Frustrating spins 2 on a butterfly

All 4 sites have spin s = 2. H = Σ J Sᵢ·Sⱼ over 5 bonds:
J = 4 on 1–3
J = 1 on 1–2, 1–4
J = x on 2–3, 2–4
As x rises from 0, bound the first point x* at which the ground state's total spin changes.

Bounds are rounded outwards (lower ones down, upper ones up), and the intercepts and slopes of the states' lines are rounded up. Percentages come from the printed bounds.

Write H = A + xB. For x ≤ 0, Lieb–Mattis applies to the sublattices {1} and {2,3,4}, of spins 2 and 3×2 = 6, so S = 4. Let E be the lowest energy with S = 4, and F that of the other 8 sectors. Certified diagonalization (<0.1 s) gives, at x = 0:
S | multiplets | energy ≥ | slope ⟨B⟩ ≤
0 | 5 | −24.001 | −5.999
1 | 12 | −24.935 | −4.254
2 | 16 | −26.300 | −1.334
3 | 17 | −27.856 | 2.624
4 | 15 | −29.515 | 7.598
5 | 10 | −20.858 | 7.250
6 | 6 | −9.396 | 7.205
7 | 3 | 5.450 | 7.494
The one sector left out has energy ≥ 23.999.

Split B into solvable pieces, with S(…) summing spins:
  S₂·S(3,4) ≥ −2×(4 + 1) = −10
So B ≥ −10. By Weyl, F ≥ −27.856 − 10x while E's state at x = 0 gives E ≤ −29.514 + 7.598x, so x* ≥ 1.658/17.598 ≥ 0.0942.

E and F are concave, so they lie above their chords and below their states' lines ⟨A⟩ + x⟨B⟩. The spin holds while one of E's lines is under F's chords, and has changed once one of F's lines is under E's chords. A coarse scan first finds the spin changed at x = 0.5, so start there.
x = 0.5: E ≥ −25.771 with line −29.437 + 7.335x, and F ≥ −27.779 (S = 0) with line −23.471 − 8.613x.
  −29.514 + 7.598x minus F's chord is −1.658 at 0 and 2.064 at 0.5, so x* ≥ 0.5×1.658/3.722 ≥ 0.22.
  S = 3's line from x = 0, −27.855 + 2.624x, minus E's chord is 1.66 at 0 and −0.772 at 0.5, so x* ≤ 0.5×1.66/2.432 ≤ 0.35.
x = 0.3: E ≥ −27.253 with line −29.493 + 7.473x, and F ≥ −27.159 (S = 3) with line −27.769 + 2.035x.
  [0, 0.3] is safe: at worst, at 0.3, −27.251 < −27.159.
  −29.493 + 7.473x minus F's chord is −0.0921 at 0.3 and 2.0225 at 0.5, so x* ≥ 0.3 + 0.2×0.0921/2.1146 ≥ 0.3087.
  −27.769 + 2.035x minus E's chord is 0.0945 at 0.3 and −0.9805 at 0.5, so x* ≤ 0.3 + 0.2×0.0945/1.075 ≤ 0.3176.
x = 0.32: E ≥ −27.1027 with line −29.4903 + 7.4614x, and F ≥ −27.1187 (S = 3) with line −27.758 + 1.9981x.
  −29.4903 + 7.4614x minus F's chord is −0.09288 at 0.3 and 0.016048 at 0.32, so x* ≥ 0.3 + 0.02×0.09288/0.108928 ≥ 0.3170.
  −27.758 + 1.9981x minus E's chord is 0.09443 at 0.3 and −0.015908 at 0.32, so x* ≤ 0.3 + 0.02×0.09443/0.110338 ≤ 0.3172.

So 0.3170 ≤ x* ≤ 0.3172. The width is 0.063% of the lower end, and Weyl's bound reached 30% of that end. To first order in x, S = 3 would cross at (−27.856 + 29.515)/(7.598 − 2.624) ≈ 0.334. Classical spins start to cant near 0.371. Further diagonalization finds a ground state with S = 3 at x = 0.318; S = 0 at x = 0.5, 1, 1.5, 2, 3, 5 and 10.